Spectral gap of wires joined as a Petersen graph

The wires are AE, AF, BC, CD, CH, DE, EJ, FI, GJ, HJ of length 2; AB, BG, DI, FH, GI of length 3. The Hamiltonian is −d²/dx², with ψ continuous and outgoing slopes that add up to zero at each vertex, so λ₁ = 0. Bound the gap λ₂. How far does it rise when two vertices are merged?

Bounds are rounded outwards (lower ones down, upper ones up). Percentages and ratios come from the printed bounds.

No single cut disconnects the graph, so rearrangement compares it with a ring of the same length 35: λ₂ ≥ 4π²/1225 ≥ 0.0322.

From above, take ψ linear on each wire, with A = 0, B = −12, C = −6, D = 3, E = 0, F = 10, G = −4, H = −1, I = 12, J = −3.

wire | ℓ | ∫ψ′² | ∫ψ | ∫ψ²
AB | 3 | 48 | −18 | 144
AE | 2 | 0 | 0 | 0
AF | 2 | 50 | 10 | 200/3
BC | 2 | 18 | −18 | 168
BG | 3 | 64/3 | −24 | 208
CD | 2 | 81/2 | −3 | 18
CH | 2 | 25/2 | −7 | 86/3
DE | 2 | 9/2 | 3 | 6
DI | 3 | 27 | 45/2 | 189
EJ | 2 | 9/2 | −3 | 6
FH | 3 | 121/3 | 27/2 | 91
FI | 2 | 2 | 22 | 728/3
GI | 3 | 256/3 | 12 | 112
GJ | 2 | 1/2 | −7 | 74/3
HJ | 2 | 2 | −4 | 26/3
all | 35 | 713/2 | −1 | 3940/3

With its mean removed, λ₂ ≤ (713/2)/(3940/3 − (−1)²/35) = 74865/275794 ≤ 0.2715.

On all such functions, ∫ψ′² − 0.27∫ψ² has the diagonal (0.7033, 0.4467, 0.96, 0.7033, 0.96, 0.7033, 0.4467, 0.7033, 0.4467, 0.96) and the off-diagonals −0.59 for ℓ = 2 and −0.4683 for ℓ = 3. Of its pivots 0.703, 0.135, −1.62, 0.918, 1.14, 0.438, 0.189, 0.344, 0.031, 0.126, one is negative, so these functions' gap exceeds 0.27. The rest of a general ψ vanishes at the vertices, adds its energy without a cross term, and costs at least π²/9. By Cauchy–Schwarz, 1/λ₂ ≤ 1/0.27 + 9/π², so λ₂ ≥ 0.2166. Dividing the wires into equal elements, the same two arguments give:

length | nodes | lower | upper | width/upper | time
1 | 30 | 0.2360 | 0.2419 | 2.4% | 2 ms
1/2 | 65 | 0.2368 | 0.2383 | 0.63% | 4 ms
1/4 | 135 | 0.23704 | 0.23740 | 0.15% | 10 ms
1/8 | 275 | 0.237091 | 0.237181 | 0.038% | 50 ms

On a wire of length ℓ, a solution of energy k² is fixed by its end values, which allows an exact count. The number of levels below k² is Σ⌊kℓ/π⌋ plus the number of negative Gaussian pivots of the vertex matrix with diagonal Σ cot kℓ and off-diagonals −1/sin kℓ.

Here every kℓ is below π, so only the pivots count.

k | pivots, A to J | count
0.48693 | 1.47, 0.212, −4.86, 1.77, 2.40, 0.990, 0.393, 0.558, 0.028, 0.0048 | 1
0.48694 | 1.47, 0.212, −4.87, 1.77, 2.40, 0.990, 0.393, 0.558, 0.028, −0.0028 | 2

The count alone gives 0.2371008 ≤ λ₂ ≤ 0.2371106, and its lower bound is 7.4 times the first one.

Merging is one constraint, so the new gap lies between λ₂ and λ₃. The same count gives λ₃ ≤ 0.2500, and is repeated for eight of the 45 pairs, starting where the trial ψ differs most.

merged | trial ψ at its vertices | new λ₂ ≥ | new λ₂ ≤ | change of midpoint
B with I | −12, 12 | 0.24913 | 0.24914 | +5.1%
I with J | 12, −3 | 0.24687 | 0.24688 | +4.1%
B with E | −12, 0 | 0.24616 | 0.24617 | +3.8%
B with J | −12, −3 | 0.24698 | 0.24699 | +4.2%
A with C | 0, −6 | 0.23829 | 0.23830 | +0.50%
D with H | 3, −1 | 0.23877 | 0.23878 | +0.70%
E with J | 0, −3 | 0.23782 | 0.23783 | +0.30%
E with H | 0, −1 | 0.23714 | 0.23715 | +0.02%

Among these, the largest rise is 5.1%, for B with I.